Weighted clusters for the spin-1/2 XY model on a bond-depleted face-centred cubic lattice, J = (1, 1, 0.6), Δ = 0

Spins 1/2 sit on an infinite face-centred cubic lattice with 1/3 of its bonds removed. Its 3D cell has four sites (A1 to A4), and A2(1,0,0) is A2 shifted by (1,0,0) cells. Each cell's 16 bonds form three symmetry classes:
class 1, J₁ = 1: A1–A2, A1–A2(1,0,0), A1–A2(0,−1,0), A1–A2(1,−1,0), A3–A4, A3–A4(1,0,0), A3–A4(0,−1,0), A3–A4(1,−1,0) (making sheets)
class 2, J₂ = 1: A1–A3, A1–A3(1,1,0), A2–A4(1,0,1), A2–A4(0,1,1) (making chains)
class 3, J₃ = 0.6: A1–A1(1,0,0), A2–A2(1,0,0), A3–A3(1,0,0), A4–A4(1,0,0) (making chains)
H = Σ J (SˣᵢSˣⱼ + SʸᵢSʸⱼ + Δ SᶻᵢSᶻⱼ) counts each bond once, with Δ = 0 and ħ = 1. Bound the ground-state energy per site, e.

Bounds are rounded outwards (lower ones down, upper ones up). Unless stated otherwise, gaps and percentages come from the printed numbers.

Let t₁, t₂, t₃ be the means of ⟨SˣSˣ + SʸSʸ⟩ over each class and z₁, z₂, z₃ those of ⟨SᶻSᶻ⟩ over each class. Then e = 2t₁ + t₂ + 0.6 t₃. One bond splits by its total Sᶻ, with levels −0.5, 0.5, 0 in classes 1 and 2; −0.3, 0.3, 0 in class 3. Term by term, e ≥ −3 × 0.5 − 0.3 = −1.8000.

Any state bounds e from above. These repeat a unit along the given cell vectors, perhaps with commuting or disjoint gates on top, so that interval arithmetic can evaluate them on the infinite lattice.
optimized unit | repeated by | e ≤
four unentangled spins | (1,0,0) (0,1,0) (0,0,1) | −0.6 + 10⁻⁶
four spins with 16 commuting gates exp(−iθSᶻSᶻ), one a bond, in local axes | (1,0,0) (0,1,0) (0,0,1) | −0.6464
one 16-site cluster | (2,1,−1) (1,0,1) (1,−1,0) | −0.6272
one 16-site cluster joined by four 4-site gates | (2,1,−1) (1,0,1) (1,−1,0) | −0.6398

For Anderson's cluster bound, spread one cell's total couplings, 8 for t₁, 4 for t₂, 2.4 for t₃, 0 for z₁, 0 for z₂ and 0 for z₃, over the matching terms in a cluster, to make an operator W. Averaged over its symmetry copies, ⟨W⟩ = 4e in the ground state, so e ≥ λ/4 for its lowest eigenvalue λ. The weights can be tuned, and other terms added with weights that cancel over equivalent places, since neither changes that average. These are six of 50 clusters tried with tuned weights, each the best trade-off of bound and simplicity in its size range, except V, picked as a weaker contrast:
I, a triangle with three of its 15 neighbours: A1, A2, A1(−1,0,0), A2(1,0,0), A1(0,1,0), A3(0,1,0)
II, A1 with six of its eight neighbours and one further site: A1, A2, A2(1,−1,0), A4(1,0,1), A2(1,0,0), A2(0,−1,0), A3, A3(1,1,0)
III, A1 with its eight neighbours and one further site: A1, A2, A2(1,−1,0), A4(1,0,1), A1(1,0,0), A1(−1,0,0), A2(1,0,0), A2(0,−1,0), A3, A3(1,1,0)
IV, A1 with its eight neighbours and three further sites: A1, A2, A2(1,−1,0), A4(1,0,1), A1(1,0,0), A1(−1,0,0), A2(1,0,0), A2(0,−1,0), A3, A3(1,1,0), A1(0,1,0), A1(0,−1,0)
V, a class-2 bond with eight of its 14 neighbours and two further sites: A1, A3, A1(−1,0,0), A3(1,0,0), A2(0,−1,0), A4(1,0,0), A4, A2(1,−1,0), A1(1,0,0), A3(−1,0,0), A1(0,−1,0), A3(0,1,0)
VI, A1 with its eight neighbours and five further sites: A1, A2, A2(1,−1,0), A4(1,0,1), A1(1,0,0), A1(−1,0,0), A2(1,0,0), A2(0,−1,0), A3, A3(1,1,0), A1(0,1,0), A1(0,−1,0), A1(1,1,0), A1(−1,−1,0)

The table has certified lower bounds on e, with the number of free weights in brackets. The gap is from a row's best bound to the best trial state's energy, relative to that energy's magnitude, 0.6464.
cluster | sites | bonds by class | equal weights | tuned weights | added pair terms | added four-site terms | gap | seconds
I | 6 | 5+2+2 | −0.8704 | −0.7898 (12) | none free | −0.7896 (17) | 22% | 0.3
II | 8 | 4+4+2 | −0.7468 | −0.7154 (4) | −0.7106 (8) | none free | 9.9% | 0.7
III | 10 | 8+4+4 | −0.7880 | −0.7077 (10) | −0.7042 (20) | not run | 8.9% | 1
IV | 12 | 12+4+4 | −0.7580 | −0.7022 (14) | −0.6980 (36) | not run | 8.0% | 12
V | 12 | 12+5+6 | −0.7818 | −0.7519 (18) | −0.7473 (30) | not run | 16% | 3
VI | 14 | 14+6+6 | −0.7523 | −0.6953 (20) | −0.6872 (50) | not run | 6.3% | 38
On VI, tuned weights close 54% of the gap from −0.7523 and added pair terms 7.6%. The 10 sites of III beat the 12 of V by 0.0431.

Number the sites of III from 1 to 10. Each row's terms share its weight evenly.
for | terms | equal weight | mean in a ground state of that W | tuned weight
t₁ | 1–2, 1–3 | 2 | −0.244 | 4.2
t₁ | 1–7, 1–8 | 2 | −0.179 | 3.3
t₁ | 2–6, 3–5 | 2 | −0.251 | 0.3
t₁ | 5–7, 6–8 | 2 | −0.423 | 0.2
t₂ | 1–9, 1–10 | 2 | −0.313 | 3
t₂ | 2–4, 3–4 | 2 | −0.313 | 1
t₃ | 1–5, 1–6 | 1.2 | 0.147 | 0.1
t₃ | 2–7, 3–8 | 1.2 | 0.099 | 2.3
z₁ | 1–2, 1–3 | 0 | −0.042 | −0.4
z₁ | 1–7, 1–8 | 0 | −0.032 | 0.7
z₁ | 2–6, 3–5 | 0 | −0.070 | −0.1
z₁ | 5–7, 6–8 | 0 | −0.183 | −0.2
z₂ | 1–9, 1–10 | 0 | −0.065 | 0.8
z₂ | 2–4, 3–4 | 0 | −0.100 | −0.8
z₃ | 1–5, 1–6 | 0 | 0.012 | −0.9
z₃ | 2–7, 3–8 | 0 | 0.012 | 0.9
Equal weights let t₁ be −0.423 on 5–7 but −0.179 on the equivalent 1–7. Tuning gives these two terms the weights 0.10 and 1.7, and both means become −0.274 in a mixture of the tuned W's lowest states. For total Sᶻ = 0, 1, 2, 3, 4, W's lowest levels are −2.8312, −2.8200, −2.7510, −2.5373, −2.0942, and no other sector goes below the least of them. With these rounded weights, interval Cholesky factorization proves W ≥ −2.8313, so e ≥ −0.7079. The table's −0.7077 comes from a separate certificate, with the weights tuned to seven decimals.

That optimum still tells apart operators that the lattice makes equivalent. Added terms equalize the sets (a), (b) and (c) in turn, each the best of up to four tried, using three of the ten further free weights.
set | added terms | mean just before its turn | weight
(a) | SˣSˣ + SʸSʸ on 1–4 | 0.233 | −0.61
(a) | SˣSˣ + SʸSʸ on 7–10, 8–9 | 0.268 | 0.61
(b) | SˣSˣ + SʸSʸ on 2–10, 3–9 | 0.277 | 0.47
(b) | SˣSˣ + SʸSʸ on 4–5, 4–6 | 0.263 | −0.47
(c) | Sᶻ₂Sᶻ₁₀, Sᶻ₃Sᶻ₉ | −0.030 | 0.41
(c) | Sᶻ₄Sᶻ₅, Sᶻ₄Sᶻ₆ | −0.036 | −0.41
The 16 earlier weights are now 3.37, 4.16, 0.09, 0.38, 3.39, 0.61, 0.28, 2.12, 0.69, −0.36, −0.04, −0.29, 0.41, −0.41, −0.87, 0.87. With this rounding, W ≥ −2.8199, so e ≥ −0.7050, a gain of 0.0029. With unrounded weights, the three steps bring 80%, 10% and 10% of the gain. The table's −0.7042 comes from a separate certificate, with all 20 free weights tuned to seven decimals.

The best lower bound is the table's entry for VI with added pair terms, whose certificate isn't printed. So −0.6872 ≤ e ≤ −0.6464, which is 0.0464 to 0.0872 below the unentangled state's −0.6. Diagonalizing 16 sites with periods (2,1,0) (2,−1,0) (0,0,1) gives an uncertified −0.6705.
uncertified mean | optimum of cluster VI | best trial state | difference × coefficient in e
t₁ | −0.2684 | −0.2589 | 0.0190
t₂ | −0.2804 | −0.2635 | 0.0169
t₃ | 0.2166 | 0.2246 | 0.0048
z₁ | −0.0385 | −0.0280 | 0.0000
z₂ | −0.0413 | −0.0300 | 0.0000
z₃ | 0.0085 | 0.0114 | 0.0000
The last column adds up to 0.0407, which differs from cluster VI's gap of 0.0408 owing to rounding.

Retuning cluster IV, without added terms, at other values of Δ gives these bounds, beside some of its uncertified means:
Δ | e ≥ | z₁ | z₂ | z₃
−0.6 | −0.6367 | −0.03 | −0.04 | 0.03
−0.4 | −0.6559 | −0.04 | −0.05 | 0.02
−0.2 | −0.6782 | −0.04 | −0.05 | 0.01
0.2 | −0.7280 | −0.04 | −0.05 | 0.01
0.4 | −0.7556 | −0.05 | −0.05 | 0.01
0.8 | −0.8210 | −0.06 | −0.07 | −0.01
Used as a trial state at another Δ, the original ground state has energy e + (2z₁ + z₂ + 0.6 z₃)(Δ), which can't be below that row's bound. Since e ≤ −0.6464, Δ = 0.8 gives 2z₁ + z₂ + 0.6 z₃ ≥ (−0.8210 + 0.6464)/0.8 ≥ −0.219 and Δ = −0.6 gives 2z₁ + z₂ + 0.6 z₃ ≤ (−0.6367 + 0.6464)/(−0.6) ≤ −0.016.